Weighted Anderson clusters for the spin-(1, ½, 1) Heisenberg three-leg triangular strip

Each cell n ∈ ℤ has spins aₙ, bₙ and cₙ of lengths 1, ½ and 1 (ħ = 1), and

H = Σₙ [aₙ·aₙ₊₁ + bₙ·bₙ₊₁ + cₙ·cₙ₊₁ + aₙ·bₙ + bₙ·cₙ + bₙ·aₙ₊₁ + cₙ·bₙ₊₁].

Bound the ground-state energy per cell, e, by sharing each coupling among its copies in a finite cluster, equally and then optimally.

Gaps come from the printed, rounded bounds.

If the translates of K add up to H, then e is at least K's lowest level. All bounds are verified and rounded outwards. On the consecutive sites a₁, b₁, c₁, a₂, b₂, c₂ (written a₁…c₂), equal shares give

K = a₁·a₂ + b₁·b₂ + c₁·c₂ + (1/2) (a₁·b₁ + a₂·b₂ + b₁·c₁ + b₂·c₂) + b₁·a₂ + c₁·b₂.

The lowest sectors of K begin at −4.75 for total spin 0 (9 multiplets), −4.581 for 1 (21), −3.167 for 2 (21) and −1.362 for 3 (13). So e ≥ −4.75.

On a₁…a₃, equal shares give

K = (1/2) (a₁·a₂ + a₂·a₃ + a₁·b₁ + a₂·b₂ + b₁·c₁ + b₂·c₂ + b₁·a₂ + b₂·a₃) + b₁·b₂ + c₁·c₂ + c₁·b₂.

The lowest sectors of K begin at −4.282 for total spin 0 (21 multiplets), −4.357 for 1 (51), −3.759 for 2 (55) and −2.601 for 3 (39). So e ≥ −4.357.

The lowest multiplet has ⟨a₁·a₂⟩ = −1.426 and ⟨a₂·a₃⟩ = −1.438; ⟨a₁·b₁⟩ = −0.19 and ⟨a₂·b₂⟩ = −0.07; ⟨b₁·c₁⟩ = −0.02 and ⟨b₂·c₂⟩ = 0.04; ⟨b₁·a₂⟩ = −0.06 and ⟨b₂·a₃⟩ = −0.16. To first order, moving part of a positive coupling to a copy with a higher mean raises the level. Optimizing and rounding gives

K = 0.5 a₁·a₂ + 0.5 a₂·a₃ + b₁·b₂ + c₁·c₂ + 0.1 a₁·b₁ + 0.9 a₂·b₂ + b₂·c₂ + 0.9 b₁·a₂ + 0.1 b₂·a₃ + c₁·b₂.

The lowest sectors of K begin at −3.785 for total spin 0, −4.262 for 1, −4.239 for 2 and −3.145 for 3. So e ≥ −4.262. This cluster's −4.261 in the table below uses the shares before rounding.

Matrix-product states of bond dimension χ give e ≤ −2.763 (χ = 2), −3.138 (χ = 4), −3.321 (χ = 8), −3.372 (χ = 16), −3.445 (χ = 32) and −3.470 (χ = 48). For 9 of the 13 clusters tried, picked by their results, the table has the lower bound with equal shares, that level's total spin, and the bound with optimized shares. A gap is the distance to −3.470 as a fraction of |e| ≈ 3.470.

cluster | spins | states | equal shares | total spin | gap | optimized | gap | time
a₁…c₂ | 6 | 324 | −4.75 | 0 | 37% | −4.75 | 37% | 0.02 s
a₁…a₃ | 7 | 972 | −4.357 | 1 | 26% | −4.261 | 23% | 0.09 s
a₁…b₃ | 8 | 1944 | −4.531 | ½ | 31% | −4.121 | 19% | 0.2 s
b₁…c₃ | 8 | 1944 | −4.531 | ½ | 31% | −4.121 | 19% | 0.2 s
c₁…a₄ | 8 | 2916 | −3.993 | 0 | 15% | −3.884 | 12% | 0.3 s
a₁…c₃ | 9 | 5832 | −3.903 | ½ | 12% | −3.758 | 8.3% | 0.3 s
b₁…a₄ | 9 | 5832 | −4.072 | 3/2 | 17% | −3.754 | 8.2% | 0.5 s
a₁…a₄ | 10 | 17496 | −3.914 | ½ | 13% | −3.724 | 7.3% | 2 s
c₁…c₄ | 10 | 17496 | −3.914 | ½ | 13% | −3.724 | 7.3% | 2 s

So −3.724 ≤ e ≤ −3.470. The lower bound comes from the row a₁…a₄, by a separate certificate that is not printed.

On c₁…c₄, the rounded shares below, listed from left to right, prove e ≥ −3.725. This cluster's −3.724 in the table above uses the shares before rounding. At the optimum, some state of the lowest level gives all copies of a term one mean. The means are uncertified.

term | copies' means at equal shares | new shares | common mean at the optimum | trial state
aₙ·aₙ₊₁ | −1.48, −1.32 | 0.48, 0.52 | −1.388 | −1.278
bₙ·bₙ₊₁ | −0.54, 0.03 | 0.52, 0.48 | −0.377 | −0.312
cₙ·cₙ₊₁ | −1.55, −1.22, −1.58 | 0.26, 0.49, 0.25 | −1.358 | −1.278
aₙ·bₙ | 0.07, 0.18, −0.66 | 0.29, 0.64, 0.07 | −0.104 | −0.158
bₙ·cₙ | 0.11, −0.09, −0.50 | 0.31, 0.53, 0.16 | −0.095 | −0.157
bₙ·aₙ₊₁ | −0.31, −0.48 | 0.48, 0.52 | −0.196 | −0.144
cₙ·bₙ₊₁ | −0.36, −0.18, 0.21 | 0.15, 0.59, 0.26 | −0.206 | −0.145

With coupling J on cₙ·bₙ₊₁, the cluster a₁…a₃ has these rounded best shares. The upper bounds use χ ≤ 16.

J | equal-share bound | shares of aₙ·aₙ₊₁ | aₙ·bₙ | bₙ·cₙ | bₙ·aₙ₊₁ | e ≥ | e ≤
0.25 | −4.519 | 0.5, 0.5 | 0.25, 0.75 | 0.5, 0.5 | 0.75, 0.25 | −4.486 | −3.634
0.5 | −4.435 | 0.5, 0.5 | 0.25, 0.75 | 0.25, 0.75 | 0.75, 0.25 | −4.394 | −3.534
1.5 | −4.601 | 0.5, 0.5 | 0.25, 0.75 | −0.25, 1.25 | 0.5, 0.5 | −4.467 | −3.724
2 | −5.047 | 0.5, 0.5 | 0.25, 0.75 | −0.5, 1.5 | 0.5, 0.5 | −4.832 | −4.157